Ground state of a quantum graph with one independent loop and eight Dirichlet ends

The wires are AB, AC, AD, CF, DE, EG, EH, FH, BO, BO, CO, DO, FO, GO, GO, HO of length 1. On each, the Hamiltonian is −d²/dx². At an end marked O, ψ = 0. At the vertices A to H, ψ is continuous and its outgoing slopes add up to zero. Bound the lowest level λ₁.

Bounds are rounded outwards (lower ones down, upper ones up), and the tabulated energies are rounded up. Gaps come from the printed bounds.

The total length is 16, and every point has two routes to O that share no wire, so rearrangement onto an interval gives λ₁ ≥ π²/256 ≥ 0.0385.

The torsion function w solves −w″ = 1. Its vertex values, named after the vertices, obey Σ(own − neighbour's)/ℓ = Σℓ/2, summed over a vertex's wires, of lengths ℓ:

6A − 2B − 2C − 2D = 3
−2A + 6B = 3
−2A + 6C − 2F = 3
−2A + 6D − 2E = 3
−2D + 6E − 2G − 2H = 3
−2C + 6F − 2H = 3
−2E + 6G = 3
−2E − 2F + 6H = 3

So (A, B, C, D, E, F, G, H) = (141, 80, 117, 127, 141, 111, 80, 117)/66.

wire | ℓ | w, with x from the first end | maximum | ∫w | ∫w²
AB | 1 | 47/22 − 14x/33 − x²/2 | 47/22 at A | 58/33 | 3.162
AC | 1 | 47/22 + 3x/22 − x²/2 | 2.146 at x = 3/22 | 2.0379 | 4.165
AD | 1 | 47/22 + 19x/66 − x²/2 | 2.178 at x = 19/66 | 93/44 | 4.473
CF | 1 | 39/22 + 9x/22 − x²/2 | 1.856 at x = 9/22 | 1.8106 | 3.280
DE | 1 | 127/66 + 47x/66 − x²/2 | 2.178 at x = 47/66 | 93/44 | 4.473
EG | 1 | 47/22 − 14x/33 − x²/2 | 47/22 at E | 58/33 | 3.162
EH | 1 | 47/22 + 3x/22 − x²/2 | 2.146 at x = 3/22 | 2.0379 | 4.165
FH | 1 | 37/22 + 13x/22 − x²/2 | 1.856 at x = 13/22 | 1.8106 | 3.280
BO | 1 | 40/33 − 47x/66 − x²/2 | 40/33 at B | 0.6894 | 0.599
BO | 1 | 40/33 − 47x/66 − x²/2 | 40/33 at B | 0.6894 | 0.599
CO | 1 | 39/22 − 14x/11 − x²/2 | 39/22 at C | 32/33 | 1.204
DO | 1 | 127/66 − 47x/33 − x²/2 | 1.924 at D | 23/22 | 1.403
FO | 1 | 37/22 − 13x/11 − x²/2 | 37/22 at F | 0.9242 | 1.091
GO | 1 | 40/33 − 47x/66 − x²/2 | 40/33 at G | 0.6894 | 0.599
GO | 1 | 40/33 − 47x/66 − x²/2 | 40/33 at G | 0.6894 | 0.599
HO | 1 | 39/22 − 14x/11 − x²/2 | 39/22 at H | 32/33 | 1.204

For a positive function, the least value of −w″/w is a lower bound (Barta), so λ₁ ≥ 1/max w ≥ 0.4591. As a trial state, w gives λ₁ ≤ ∫w/∫w² ≈ 22.106/37.458, at most 0.5902.

Grounding one more vertex (ψ = 0 there) gives a lowest level of at most λ₂. The new torsion function peaks at 1.762 for A, 2.045 for B, 1.906 for C, 1.546 for D, 1.762 for E, 47/25 for F, 2.045 for G and 1.906 for H. With D grounded it has A = 60/47, B = 87/94, C = 66/47, E = 60/47, F = 135/94, G = 87/94, H = 66/47 and peaks on CF and on FH, so Barta gives λ₂ ≥ 0.646.

With more digits, the energy of w is 22.1061/37.4577 ≈ 0.59016, and its variance is 16/37.4577 − 0.59016² ≈ 0.0789. Temple's bound is 0.59016 − 0.0789/(0.646 − 0.59016), which leaves nothing. Each further step solves −v″ = w and replaces w by v. The table gives its energy and variance, and Temple's bound both with λ₂ ≥ 0.646 and with λ₂ ≥ 1.16, which an exact count of levels proves.

step | upper | variance | lower, with 0.646 | with 1.16 | smaller gap/upper | time so far
1 | 0.5902 | 0.0789 | no bound | 0.4517 | 23% | <1 ms
2 | 0.57745 | 0.00102 | 0.5625 | 0.5756 | 0.32% | 2 ms
3 | 0.5770207 | 4.42×10⁻⁵ | 0.576379 | 0.576944 | 0.013% | 3 ms
4 | 0.57699866 | 2.462×10⁻⁶ | 0.5769629 | 0.5769944 | 0.00074% | 5 ms